A biaxial molecular magnet of spin 6 in a field along its medium axis: bounds from sums of squares

A giant spin has the anisotropy D S_z² + E′(S_x² − S_y²), with D = 1 and E′ = 0.2, so that y is its easy axis and z its hard one. The Zeeman field is (15, 0, 0). On the 13 states of S = 6, with [S_x, S_y] = iS_z,
H = 0.2 S_x² − 0.2 S_y² + S_z² − 15 S_x.
Bound the lowest eigenvalue E.

Bounds are rounded outwards (lower ones down, upper ones up). Gaps and percentages come from the printed numbers, unless stated otherwise.

A coherent state along the unit vector n has ⟨S_x²⟩ = 33 n_x² + 3, so ⟨H⟩ = 6.6 n_x² − 6.6 n_y² + 33 n_z² − 90 n_x + 3. At n = (1, 0, 0), E ≤ −80.400. At the unrounded minimum the curvatures of ⟨H⟩/S are 10.60 and 23.80, so harmonic fluctuations would lower its −80.4000 by (√23.80 − √10.60)²/4, to −81.0583 (uncertified). With m the projection on the unrounded best n, the states m = 5 and 4 lie 17.2 and 34.0 above m = 6, and |⟨6|H|4⟩| ≈ 4.87. Mixing m ≥ 4 gives E ≤ −81.0850, m ≥ 2 gives E ≤ −81.1142 and m ≥ −2 gives E ≤ −81.1149.

Berezin–Lieb. H is an integral over coherent-state projectors, which resolve the identity, of a function found by S_x → 7 n_x and S_x² → 7·7.5 n_x² − 3.5. So E is at least that function's minimum on the sphere. The function is 10.5 n_x² − 10.5 n_y² + 52.5 n_z² − 105 n_x − 3.5. Adding 42 (n² − 1) and completing squares, E ≥ −3.5 − 42 − 52.5²/52.5 ≥ −98.000.

Real squares. Adding 0.96 times the Casimir S_x² + S_y² + S_z² = 42 gives H + 40.32 = 1.16 S_x² + 0.76 S_y² + 1.96 S_z² − 15 S_x. Completing each square, E ≥ −40.32 − 7.5²/1.16 ≥ −88.812. Equality would need the sharp values S_x ≈ 6.47, S_y = 0 and S_z = 0, against ΔS_y ΔS_z ≥ |⟨S_x⟩|/2 ≈ 3.235.

Complex squares are positive too, and bring in the commutators:
A = 1.16 S_x − 6.89, A†A = 1.3456 S_x² − 15.9848 S_x + 47.4721,
B = 1.96 S_z − 1.22 iS_y, B†B = 1.4884 S_y² + 3.8416 S_z² − 2.3912 S_x.
With 0.96 times the Casimir,
H + 40.32 = 1.16 S_x² + 0.76 S_y² + 1.96 S_z² − 15 S_x = A†A/1.16 + B†B/1.96 + r S_y² − 6.89²/1.16,
where r = 0.76 − 1.22²/1.96 ≈ 0.00061 > 0. So E ≥ −40.32 − 6.89²/1.16 ≥ −81.245.

Diagonalization gives E ≤ −81.114969, which is about 0.715 below the best coherent state's −80.4000. Gaps are shares of that 0.715. The ground state's unrounded moments give ⟨A†A/1.16⟩ ≈ 0.10, ⟨B†B/1.96⟩ ≈ 0.022 and ⟨r S_y²⟩ ≈ 0.0027. The harmonic estimate is too high by 7.9%. The best sums of squares of polynomials of degree d in the spin give these bounds, beside the (uncertified) moments of their dual solutions. Each row has its own certificate, which isn't printed, so d = 1 can beat the rounded squares above.
d | operators | E ≥ | gap | ⟨S_x²⟩ | ⟨S_y²⟩ | ⟨S_z²⟩ | ⟨S_x⟩ | time
1 | 4 | −81.241230 | 18% | 35.37 | 4.78 | 1.85 | 5.95 | 20 ms
2 | 9 | −81.114971 | 0.00028% | 35.56 | 4.44 | 2.00 | 5.96 | 60 ms
exact | – | −81.114970 | – | 35.56 | 4.44 | 2.00 | 5.96 | –

For other spins, with the linear terms multiplied by S/6, the energy, that scale and each method's gap are below. The row S = 6 uses the figures above, and the others unrounded ones.
S | E ≤ | scale | Berezin–Lieb | real squares | d = 1 | d = 2
3 | −19.826 | 0.327 | 2623% | 1148% | 38% | ≤0.01%
6 | −81.114 | 0.715 | 2362% | 1077% | 18% | 0.00028%
12 | −327.893 | 1.49 | 2243% | 1045% | 8.5% | ≤0.01%
24 | −1318.252 | 3.05 | 2187% | 1030% | 4.2% | ≤0.01%